Error bounds on the π population of C9 in pyrazolo[1,5-a]pyrimidine

Pyrazolo[1,5-a]pyrimidine, C₆H₅N₃, has the SMILES c1cnc2ccnn2c1, whose order numbers its heavy atoms. It is held planar, with these (y, z) in Å: C1 (−0.67, −1.97), C2 (0.76, −1.93), N3 (1.46, −0.82), C4 (0.78, 0.34), C5 (1.16, 1.68), C6 (−0.04, 2.40), N7 (−1.14, 1.62), N8 (−0.63, 0.37), C9 (−1.36, −0.78). Hydrogens lie on the outer bisectors, with C–H = 1.09 Å. Ĥ is the Coulomb Hamiltonian of 8 of its 10 valence π electrons (54 electrons in all are frozen) in 8 orbitals: π₂² π₃² π₄² π₅² of Hartree–Fock (RHF) in 6-31G, and the 4 virtual π combinations closest to the STO-3G space. Its rounded integrals define a finite-basis problem, not the continuum one. Energies are in mEh, with totals counted from E(RHF) = −393.234 Eh. The Fock levels are π₂ −515 (32% on N3), π₃ −457 (25% on C9), π₄ −358 (24% on C6), π₅ −308 (34% on C5), π₆ 149 (31% on C9), π₇ 187 (25% on C4), π₈ 319 (34% on C6) and π₉ 396 (21% on C4). Percentages are uncertified weights of orbitals on atoms and, below, of vectors in excitations i → a of the RHF determinant (only the largest are listed).

ψ is the lowest of 1764 ¹A′ states (in Cs), and A is the π population of C9, the number of electrons in its atomic orbital. Operators are projected on these states. Atomic orbitals are the valence STO-3G functions, projected on all valence π orbitals, inactive ones included, and Löwdin-orthogonalized. Enclose ⟨A⟩ in ψ from the means E, a and standard deviations σ, Δ of Ĥ, A in trial states φ: configuration interaction truncated by excitation rank. A sharp floor under the second level may be used. Bounds are rounded outwards. Widths are taken from the printed bounds; other table entries, intermediate steps and diagnostics use unrounded values.

As an exception, ratios quoted in the text come from the printed numbers. Bounds on sin θ and the margin after ± are rounded up, and the worst-case cos θ down.

The one-electron matrix of A has the rounded eigenvalues 0 (×7), 0.905, and the frozen electrons add 0.189. Filling the unrounded ones from either end with 4 pairs gives A₋ = 0.18 ≤ A ≤ A₊ = 2. Shell by shell, RHF gives 0.1891 (frozen electrons) + 2×0.0046 (π₂) + 2×0.2534 (π₃) + 2×0.0067 (π₄) + 2×0.0952 (π₅) ≈ 0.909. The determinant's Δ² = 2×0.281² (π₃ → π₆) + 2×0.172² (π₅ → π₆) + 2×0.156² (π₃ → π₉) + 2×0.149² (π₃ → π₈) + 2×0.112² (π₃ → π₇) + 2×0.0958² (π₅ → π₉) + … ≈ 0.627², and its σ² = 266² is 6.3% π₄ π₅ → π₆ π₇, 5.4% π₄² → π₇² and 4.8% π₂² → π₆². The second ¹A′ level (32% π₅ → π₇), rounded down, is β = 137. A verified Cholesky factorization of Ĥ − β plus a rank-one term proves that only ψ lies below it (this step needs the whole matrix, and is not timed below).

Write ψ = φ cos θ + χ sin θ, with χ ⊥ φ. Any admixture of levels above β adds to the spread of φ's energy, so (Temple, Eckart) tan θ ≤ σ/(β − E), which for CISD is 100.8/(137 + 82.2): at worst, sin θ = 0.418 and cos θ = 0.9084. If B ⪰ 0 has mean b in φ, Cauchy–Schwarz gives ⟨B⟩ ≥ ⟨ψ|B|φ⟩²/b ≥ (b cos θ − Δ sin θ)²/b for a positive bracket (Weinhold). Here a = 0.942 and Δ = 0.5556. For B = A − 0.18 the bracket is 0.762×0.9084 − 0.5556×0.418 = 0.460, so ⟨A⟩ ≥ 0.18 + 0.460²/0.762 ≈ 0.45. For B = 2 − A the bracket is 1.058×0.9084 − 0.5556×0.418 = 0.729, so ⟨A⟩ ≤ 2 − 0.729²/1.058 ≈ 1.50. Without Δ, the bound a ± (A₊ − A₋) sin θ = 0.942 ± 0.761 is 1.4 times as wide.

The same steps for each trial state, with the milliseconds taken to find it, give:
φ | dimension | ms | E | σ | a | Δ | sin θ ≤ | lower | upper
RHF | 1 | <0.1 | 0.0 | 266 | 0.909 | 0.627 | 0.890 | A₋ | A₊
CISD | 153 | 2 | −82.2 | 101 | 0.942 | 0.556 | 0.418 | 0.45 | 1.50
CISDT | 569 | 18 | −83.9 | 92.8 | 0.948 | 0.553 | 0.388 | 0.49 | 1.46
CISDTQ | 1195 | 180 | −89.6 | 22.1 | 0.953 | 0.542 | 0.0971 | 0.84 | 1.07
CISDTQ5 | 1611 | 390 | −89.7 | 17.9 | 0.953 | 0.541 | 0.0786 | 0.86 | 1.05
CISDTQ56 | 1747 | 440 | −89.9 | 2.24 | 0.953 | 0.541 | 0.00987 | 0.942 | 0.964

The RHF value, 0.9089, is first excluded by CISDTQ56, and that proves that correlation in this space raises ⟨A⟩ by 0.033 to 0.056. The width at CISDTQ56 is 50% of 0.0443, the distance from RHF's 0.9089 to the uncertified true 0.9532.

Diagonalization (uncertified) gives E₀ = −89.86 and ⟨A⟩ = 0.9532, and locates the slack. For some of the trial states, the table compares the bound on sin θ that an exact E₀ would allow with the true value, and then shows what the error χ is made of and how much it changes ⟨A⟩:
φ | E − E₀ | Eckart's √((E − E₀)/(β − E₀)) | true sin θ | χ | cosine of χ and (A − a)φ | linear term, sin 2θ ⟨χ, Aφ⟩ | ⟨A⟩ − a
CISD | 7.6 | 0.19 | 0.085 | 58% quadruples | 0.12 | 0.011 | 0.011
CISDT | 5.9 | 0.17 | 0.070 | 85% quadruples | 0.056 | 0.0044 | 0.0050
CISDTQ | 0.23 | 0.032 | 0.011 | 51% 6-fold excitations | 0.047 | 0.00056 | 0.00057
CISDTQ5 | 0.14 | 0.025 | 0.0080 | 94% 6-fold excitations | 0.016 | 0.00014 | 0.00015
CISDTQ56 | 0.0016 | 0.0027 | 0.00074 | 55% 8-fold excitations | 0.0070 | 5.6×10⁻⁶ | 5.6×10⁻⁶

At CISDT, the bound on sin θ is 5.5 times the truth: it allows for an error only 227 above E₀, while the root-mean-square excitation is 1320. For CISDT, (A − a)φ is 90% singles and χ mainly quadruples, and taking the two as parallel overstates the linear term 18-fold.

With CISDTQ56's sin θ ≤ 0.00987, the same quantity at some other places is bounded too:
place | range | RHF | a | Δ | lower | upper
C1 | [0.05, 2] | 1.097 | 1.069 | 0.591 | 1.057 | 1.082
C2 | [0.05, 2] | 0.894 | 0.927 | 0.582 | 0.915 | 0.939
N3 | [0.09, 2] | 1.165 | 1.128 | 0.562 | 1.117 | 1.140
C4 | [0.3, 2] | 1.011 | 1.040 | 0.532 | 1.029 | 1.051
C5 | [0.07, 2] | 1.155 | 1.118 | 0.595 | 1.106 | 1.131
C6 | [0.09, 2] | 0.968 | 0.993 | 0.585 | 0.981 | 1.005
N7 | [0.26, 2] | 1.325 | 1.285 | 0.517 | 1.274 | 1.296

This proves the order C2 < C9 < C6 < C4 < C1 < {C5, N3} < N7.